Random pinning in a harmonic body-centred tetragonal lattice: the zero-point energy

Atoms of mass 1 on the infinite body-centred tetragonal lattice (square layers, each site above the centre of a square) have one displacement x each. A site has 4 in-plane bonds and 8 interlayer bonds. A bond costs ½K(x_i − x_j)², with K = 2 (in-plane) and 1 (interlayer), and each site has a tether x². Independently, with probability 1/3, each tether has its stiffness multiplied by 9.
Bound the quantum ground-state energy per atom, e, with ħ = 1.

Bounds and ranges, including those in percent, are rounded outwards (lower ends down, upper ends up). Gaps and other percentages come from the printed bounds.

Let ξ = 1 or 9 be the factor on a tether's stiffness, so that ξ_k = ⟨ξᵏ⟩ = 11/3, 83/3, 731/3, 6563/3. With D the force-constant matrix in mass-weighted coordinates, e = ½ tr √D per atom. This is 2.096621 to 2.096622 if every ξ = 1, and 2.907254 to 2.907255 if every ξ = 9. It is jointly concave in the ξ's and, as a trace norm, jointly convex in their square roots. By Jensen's inequality, the uniform crystal with ξ = 11/3 gives e ≤ 2.3999, and that with ξ = 25/9 = ⟨√ξ⟩² gives e ≥ 2.3037. Raising one ξ lowers D^(−1/2), and with it the slope of e in any other, so e is also concave in the probability. Two pure domains thus give e ≥ 2/3 × 2.096621 + 1/3 × 2.907254 ≥ 2.3668.

At most μ₀ = 1 mode per atom can have ω > 0. The moments μ_k = tr Dᵏ per atom are sums over closed walks on the atoms. Staying has the weight (16 + 2ξ)/m, and stepping along a bond −K/m. Using one tether j times brings a factor ξ_j:
μ₁ = 16 + 2ξ₁ = 70/3
μ₂ = 280 + 64ξ₁ + 4ξ₂ = 1876/3
μ₃ = 5152 + 1680ξ₁ + 192ξ₂ + 8ξ₃ = 55720/3
μ₄ = 98200 + 41216ξ₁ + 6528ξ₂ + 192ξ₁² + 512ξ₃ + 16ξ₄ = 1776824/3

Now 2e sums ω over the modes, and μ_k sums ω²ᵏ. By Hölder's inequality, e ≤ ½√(μ₀μ₁) ≤ 2.4153 and e ≥ ½√(μ₁³/μ₂) ≥ 2.2536. Polynomials that are nonnegative for ω ≥ 0 and have no odd power beyond ω, summed over the modes, do better:
(ω − 4)²(ω − 6)²(ω² + 20ω + 124) = ω⁶ − 128ω⁴ + 9328ω² − 48000ω + 71424 ≥ 0, so 96000e ≤ 71424μ₀ + 9328μ₁ − 128μ₂ + μ₃, or e ≤ 2.3710.
ω(ω − 4)²(ω − 6)²(31ω³ + 620ω² + 4444ω + 12000) = 31ω⁸ − 3368ω⁶ + 137968ω⁴ − 3200256ω² + 6912000ω ≥ 0, so 13824000e ≥ 3200256μ₁ − 137968μ₂ + 3368μ₃ − 31μ₄, or e ≥ 2.3575.

Such polynomials with n double roots need the moments up to μ_2n, and the best roots are Gauss nodes. The moments are exact, from an expansion in the fluctuations of ξ with the listed number of terms.
n | μ_2n/μ_(2n−1) | terms | e ≥ | e ≤ | gap/upper bound | seconds from n − 1 to n
2 | 31.9 | 80 | 2.3584 | 2.3708 | 0.52% | 0.003
3 | 34.4 | 412 | 2.36642 | 2.36862 | 0.093% | 0.006
4 | 35.5 | 2084 | 2.36797 | 2.36841 | 0.019% | 0.02
5 | 36.1 | 10228 | 2.368284 | 2.368367 | 0.0035% | 0.06
6 | 36.4 | 49476 | 2.368341 | 2.368363 | 0.00093% | 0.3
7 | 36.7 | 236704 | 2.368357 | 2.368362 | 0.00021% | 2
In all, 2.368357 ≤ e ≤ 2.368362.

The random mixture lies 0.064% to 0.065% above two pure domains. At other probabilities, with n = 7:
probability | μ₁ | μ₂ | e ≥ | e ≤ | excess over domains
0.1 | 19.6 | 431.2 | 2.178333 | 2.178353 | 0.029% to 0.031%
0.25 | 22 | 556 | 2.300594 | 2.300602 | 0.057% to 0.058%
0.5 | 26 | 764 | 2.503581 | 2.503583 | 0.065% to 0.066%
0.75 | 30 | 972 | 2.705759 | 2.705760 | 0.042% to 0.044%
0.9 | 32.4 | 1096.8 | 2.826732 | 2.826733 | 0.019% to 0.020%